Testing six moments of three qubits

X, Y, Z are Pauli matrices. Does any state have these means?
  (a) ⟨X₂⟩ = 0.1, ⟨Z₁⟩ = −0.1, ⟨Z₃⟩ = 0.5, ⟨X₂Z₃⟩ = −0.5, ⟨Z₂X₃⟩ = −0.1, ⟨Z₁Z₂X₃⟩ = −0.8
  (b) ⟨X₂⟩ = −0.7, ⟨Z₁⟩ = 0.4, ⟨Z₃⟩ = 0.4, ⟨X₂Z₃⟩ = −0.2, ⟨Z₂X₃⟩ = −0.4, ⟨Z₁Z₂X₃⟩ = 0.4
  (c) ⟨X₂⟩ = −0.2, ⟨Z₁⟩ = −0.2, ⟨Z₃⟩ = −0.2, ⟨X₂Z₃⟩ = −0.6, ⟨Z₂X₃⟩ = 0, ⟨Z₁Z₂X₃⟩ = −0.8
  (d) ⟨X₂⟩ = 0.4, ⟨Z₁⟩ = −0.4, ⟨Z₃⟩ = 0.8, ⟨X₂Z₃⟩ = 0.4, ⟨Z₂X₃⟩ = 0.4, ⟨Z₁Z₂X₃⟩ = 0

(a) For A = x₁ + x₂·Z₁ + x₃·Z₂X₃ + x₄·iY₂X₃ + x₅·iZ₂Y₃ with real x, every state has ⟨A†A⟩ = xᵀMx ≥ 0. Here Mᵢⱼ is the real part of ⟨Oᵢ†Oⱼ⟩, for the operators O in A:
  M₁₁ = 1; M₁₂ = ⟨Z₁⟩; M₁₃ = ⟨Z₂X₃⟩; M₁₄ = 0; M₁₅ = 0
  M₂₂ = 1; M₂₃ = ⟨Z₁Z₂X₃⟩; M₂₄ = 0; M₂₅ = 0
  M₃₃ = 1; M₃₄ = ⟨X₂⟩; M₃₅ = −⟨Z₃⟩
  M₄₄ = 1; M₄₅ = −⟨X₂Z₃⟩
  M₅₅ = 1
With the given numbers, M = [[1, −0.1, −0.1, 0, 0], [−0.1, 1, −0.8, 0, 0], [−0.1, −0.8, 1, 0.1, −0.5], [0, 0, 0.1, 1, 0.5], [0, 0, −0.5, 0.5, 1]]. No principal 2 × 2 minor is negative. Completing squares,
  10xᵀMx = (5/2)(−x₃ + x₄ + 2x₅)² + (1/30)(7x₃ + 15x₄)² + (1/10)(10x₁ − x₂ − x₃)² + (9/110)(11x₂ − 9x₃)² − (142/165)x₃².

The squared forms are independent, so a negative coefficient makes xᵀMx negative for some x, and no state has these means. For example, A = 1 + 2Z₁ + 3Z₂X₃ − iY₂X₃ + 2iZ₂Y₃ demands 19 + 4⟨Z₁⟩ + 6⟨Z₂X₃⟩ + 12⟨Z₁Z₂X₃⟩ − 6⟨X₂⟩ − 12⟨Z₃⟩ + 4⟨X₂Z₃⟩ ≥ 0, but 19 + 4·(−0.1) + 6·(−0.1) + 12·(−0.8) − 6·0.1 − 12·0.5 + 4·(−0.5) = −0.2.

(b) With the given numbers, M = [[1, 0.4, −0.4, 0, 0], [0.4, 1, 0.4, 0, 0], [−0.4, 0.4, 1, −0.7, −0.4], [0, 0, −0.7, 1, 0.2], [0, 0, −0.4, 0.2, 1]]. Completing squares,
  10xᵀMx = (2/5)(5x₁ + 2x₂ − 2x₃)² + (14/15)(3x₂ + 2x₃)² + (2/5)(−2x₃ + x₄ + 5x₅)² + (1/690)(46x₃ − 93x₄)² − (135/46)x₄².

No state has these means: A = 2 − 2Z₁ + 3Z₂X₃ + 2iY₂X₃ + iZ₂Y₃ demands 22 − 8⟨Z₁⟩ + 12⟨Z₂X₃⟩ − 12⟨Z₁Z₂X₃⟩ + 12⟨X₂⟩ − 6⟨Z₃⟩ − 4⟨X₂Z₃⟩ ≥ 0, but 22 − 8·0.4 + 12·(−0.4) − 12·0.4 + 12·(−0.7) − 6·0.4 − 4·(−0.2) = −0.8.

(c) With the given numbers, M = [[1, −0.2, 0, 0, 0], [−0.2, 1, −0.8, 0, 0], [0, −0.8, 1, −0.2, 0.2], [0, 0, −0.2, 1, 0.6], [0, 0, 0.2, 0.6, 1]]. Completing squares,
  5xᵀMx = (1/5)(5x₁ − x₂)² + (2/15)(6x₂ − 5x₃)² + (1/15)(5x₃ − 3x₄ + 3x₅)² + (2/55)(11x₄ + 9x₅)² + (16/11)x₅².

No square has a negative coefficient, which proves nothing by itself. But the means are those of |↑↑↑⟩ − |↑↑↓⟩ − |↑↓↑⟩ − |↑↓↓⟩ + |↓↑↑⟩ + 2|↓↑↓⟩ − |↓↓↑⟩ (with Z = 1 on ↑), of squared norm 10.

(d) With the given numbers, M = [[1, −0.4, 0.4, 0, 0], [−0.4, 1, 0, 0, 0], [0.4, 0, 1, 0.4, −0.8], [0, 0, 0.4, 1, −0.4], [0, 0, −0.8, −0.4, 1]]. Completing squares,
  5xᵀMx = (1/5)(−2x₁ + 5x₂)² + (1/105)(21x₁ + 10x₃)² + (1/5)(2x₃ + 5x₄ − 2x₅)² + (1/105)(−16x₃ + 21x₅)² + (17/21)x₃².

The means pass, and are those of 2|↑↑↑⟩ + |↑↑↓⟩ − |↑↓↑⟩ + 2|↓↑↑⟩ + |↓↑↓⟩ + 3|↓↓↑⟩, of squared norm 20.